The Neumann gap of a polyomino of 15 squares

· · · A · ·
· B C D · ·
· E F G H I
J K L M N ·
· · · O · ·

With ∂ψ/∂n = 0 on the boundary of these 15 unit squares, the continuum −∇² has λ₁ = 0. Bound λ₂. How good are the upper bounds from its area and moments?

Bounds are rounded outwards (lower ones down, upper ones up). Widths and ratios come from the printed bounds.

Let m be the mean of ψ on a square. Over adjacent pairs, Σ(m − m′)² ≤ ∫|∇ψ|², and the variance within the squares is at most ∫|∇ψ|²/π². Adding the variances between and within them gives 1/λ₂ ≤ 1/a + 1/π², where a is the gap of the squares' graph Laplacian.

Dropping BE, CF, KL, LM and MN leaves a tree. Join every pair of squares by its path. By Cauchy–Schwarz, 15/a is at most the largest total length of the paths through one link.

link | smaller side | sizes | each side's summed distances to it | total length
FG | EFJKL | 5, 10 | 7, 16 | 5×10 + 10×7 + 5×16 = 200
DG | ABCD | 4, 11 | 4, 20 | 4×11 + 11×4 + 4×20 = 168
EF | EJK | 3, 12 | 3, 27 | 3×12 + 12×3 + 3×27 = 153
GH | HIN | 3, 12 | 2, 23 | 3×12 + 12×2 + 3×23 = 129
EK | JK | 2, 13 | 1, 39 | 2×13 + 13×1 + 2×39 = 117
CD | BC | 2, 13 | 1, 32 | 2×13 + 13×1 + 2×32 = 103
GM | MO | 2, 13 | 1, 25 | 2×13 + 13×1 + 2×25 = 89
JK | J | 1, 14 | 0, 52 | 14 + 52 = 66
BC | B | 1, 14 | 0, 45 | 14 + 45 = 59
MO | O | 1, 14 | 0, 38 | 14 + 38 = 52
HI | I | 1, 14 | 0, 36 | 14 + 36 = 50
HN | N | 1, 14 | 0, 36 | 14 + 36 = 50
AD | A | 1, 14 | 0, 34 | 14 + 34 = 48
FL | L | 1, 14 | 0, 32 | 14 + 32 = 46

So a ≥ 3/40 and λ₂ ≥ 0.0744. The full Laplacian has the diagonal (1, 2, 3, 3, 3, 4, 4, 3, 1, 1, 3, 3, 4, 2, 1). With 0.347 taken off it, the pivots are 0.653, 1.65, 2.05, 0.633, 1.73, 1.45, −1.34, 3.40, 0.359, 0.653, 1.15, 2.74, 3.66, 0.198, 0.0036. Only G's is negative, so a > 0.347 and λ₂ ≥ 0.335. From above, try a bilinear ψ with these corner values:

  ·   ·   ·  −2  −2   ·   ·
  · −11  −9  −2  −1   ·   ·
  · −12  −9  −2   7  20  24
−22 −16  −9   1  11  18  24
−22 −18  −9   5  11  15   ·
  ·   ·   ·  11   9   ·   ·

Summed from A to O, ∫|∇ψ|² = (4 + 40 + 294 + 310 + 190 + 456 + 616 + 642 + 160 + 160 + 394 + 904 + 424 + 204 + 112)/6 = 2455/3, ∫ψ² = (112 + 3802 + 1236 + 148 + 4852 + 1038 + 958 + 7368 + 16720 + 13768 + 6280 + 772 + 1972 + 6906 + 2956)/36 = 17222/9 and ∫ψ = 3/4. Without its mean, ψ gives λ₂ ≤ 0.428. On triangles of diameter h, Crouzeix–Raviart elements with Liu's correction, and conforming linear ones, give these lower and upper bounds:

h | edges | lower | upper | width/upper | time
1 | 101 | 0.360 | 0.430 | 16% | 9 ms
1/2 | 382 | 0.381 | 0.408 | 6.6% | 20 ms
1/4 | 1484 | 0.3896 | 0.3995 | 2.5% | 40 ms
1/8 | 5848 | 0.3926 | 0.3964 | 0.96% | 0.3 s (also bounding λ₃ to λ₆)

From the picture's lower left corner, the centroid is (89/30, 71/30), the variances of x and y are 1619/900 and 1019/900, and their covariance is 14/225. So x, less its mean, gives λ₂ ≤ 0.556, which is 1.4 times the table's 0.3964. The disc of equal area (Szegő–Weinberger) gives 1.8412²π/15 ≤ 0.711, or 1.8 times.